The head of the 3 ← 0 band of ⁹Be³⁷Cl⁺

For the ¹Σ⁺ state of ⁹Be³⁷Cl⁺, let ρ = r/(1.738 Å) > 0 be the scaled bond length and z = 1 − 1/ρ. At rotational quantum number J, in cm⁻¹,

H_J = 0.7702(−d²/dρ² + J(J + 1)/ρ²) + V, V = 315300z² − 209000z³ − 387000z⁴ − 266000z⁵ + 5800000z⁶.

The constant B = 0.7702 belongs to the reduced mass 7.2457 u. V was fitted to CCSD(T)/def2-TZVPP energies from 1.49 to 2.12 Å (rms error 5 cm⁻¹ about its unrounded minimum) and made to keep a single well outside that range; the rounded numbers define H_J.

Its eigenvalues are E(v, J), v = 0, 1, …. The R branch has lines R(J) = E(3, J + 1) − E(0, J). Find a J at which they stop rising and turn back, and prove it. All claims are about this model, not about experiment.

Bounds, including derived ones, are rounded outwards (lower ones down, upper ones up). Widths come from the rounded bounds, not all of which are printed.

An uncertified grid solution has rotational constants B₀ = 0.76718 and B₃ = 0.74891. With m = J + 1 the lines are then near 2888.03 + 1.51609m − 0.01827m², highest at J ≈ 40.49. The centrifugal term −4Dm³, with D = 0.7702²/315300 = 1.88×10⁻⁶, moves this to 39.48, and the grid's own lines peak at J = 39. A proof needs opposite signs for

R(39) − R(38) = E(3, 40) − E(3, 39) − E(0, 39) + E(0, 38),
R(40) − R(39) = E(3, 41) − E(3, 40) − E(0, 40) + E(0, 39).

Upper bounds alone decide neither. Sharp lower bounds up to v = 3 need a rough one on v = 4. Sturm's theorem gives V ≥ 259000(z − 0.0015)² − 4 on z < 1. This Kratzer potential has the exact levels 259000·0.9985²·(1 − g/n²) − 4, with g = 259000/0.7702 = 336276.292 and n = v + ½ + √(g + (J + ½)²). Hence E(4, 38) ≥ 5064.7 (n = 585.669977), E(4, 39) ≥ 5122.7 (n = 585.737079), E(4, 40) ≥ 5182.2 (n = 585.805894) and E(4, 41) ≥ 5243.1 (n = 585.876420).

At J = 40, the 4 functions ρ^(630.5 + k) exp(−622ρ), k = 0, 1, 2, 3, have Ritz values θ = 1744.3752, 2708.5983, 3661.4781, 4603.3721, rounded up. The residuals (H − θᵢ)φᵢ of the Ritz vectors have the Gram matrix

G ≈ [16.4030, −95.0020, 2.99492, −2.47849; −95.0020, 562.205, −144.553, 86.2247; 2.99492, −144.553, 1419.39, −370.034; −2.47849, 86.2247, −370.034, 2743.89].

The distances to 5182.2 are d = 3437.82, 2473.60, 1520.72, 578.828. Lehmann's lower bounds are the eigenvalues of the matrix form of Temple's formula,

θᵢδᵢⱼ − Gᵢⱼ/√(dᵢdⱼ) ≈ [1744.3703, 0.0326, −0.0013, 0.0018; 0.0326, 2708.3710, 0.0745, −0.0721; −0.0013, 0.0745, 3660.5447, 0.3944; 0.0018, −0.0721, 0.3944, 4598.6316],

namely E(0, 40) ≥ 1744.3703, E(1, 40) ≥ 2708.3709, E(2, 40) ≥ 3660.5445 and E(3, 40) ≥ 4598.6317.

The table's first two rows take their upper bounds from ρ^630.5 to ρ^633.5, times exp(−622ρ), and each later row adds one power at either end. Widths of enclosures are relative to 2B = 1.5404, the spacing of lines near the band's origin. Bounds that are not printed are kept to 7 decimals. Lehmann's times leave out optimizing the Kratzer potential and the exponents.

lower bounds | width of E(0, 40) | width of E(3, 40) | R(39) − R(38) | R(40) − R(39) | time
Kratzer | 3470% | 18600% | [−341, 341] | [−341, 341] | 200 ms
Lehmann, 4 functions | 0.32% | 308% | [−4.8, 4.8] | [−4.9, 4.9] | 30 ms
Lehmann, 6 functions | 0.00057% | 295% | [−4.6, 4.6] | [−4.6, 4.6] | 30 ms
Lehmann, 8 functions | 1.3×10⁻⁵% | 0.19% | [0.0317, 0.0376] | [−0.0069, −0.0010] | 30 ms
Lehmann, 10 functions | 6.5×10⁻⁶% | 0.027% | [0.03420, 0.03500] | [−0.00441, −0.00355] | 40 ms
Lehmann, 12 functions | 6.5×10⁻⁶% | 3.9×10⁻⁵% | [0.0346085, 0.0346099] | [−0.0039663, −0.0039648] | 50 ms

Both signs are first decided with 8 functions. The last row gives

J | E(0, J) | E(3, J + 1) | R(J)
38 | [1624.0836836, 1624.0836837] | [4542.9765277, 4542.9765283] | [2918.8928440, 2918.8928447]
39 | [1683.4776741, 1683.4776742] | [4602.4051274, 4602.4051280] | [2918.9274532, 2918.9274539]
40 | [1744.3708372, 1744.3708373] | [4663.2943249, 4663.2943256] | [2918.9234876, 2918.9234884]

So the R branch of ⁹Be³⁷Cl⁺ turns back at J = 39, about 30.9 cm⁻¹ above the band's origin. The rigid estimate 40.49 is 1 line too late, and the corrected one, 39.48, names the right line.

Gaps and ratios use the printed bounds unless stated. Intermediate decimals and uncertified values are each rounded from full precision, but the formula for the lines and both estimates of J use the printed constants.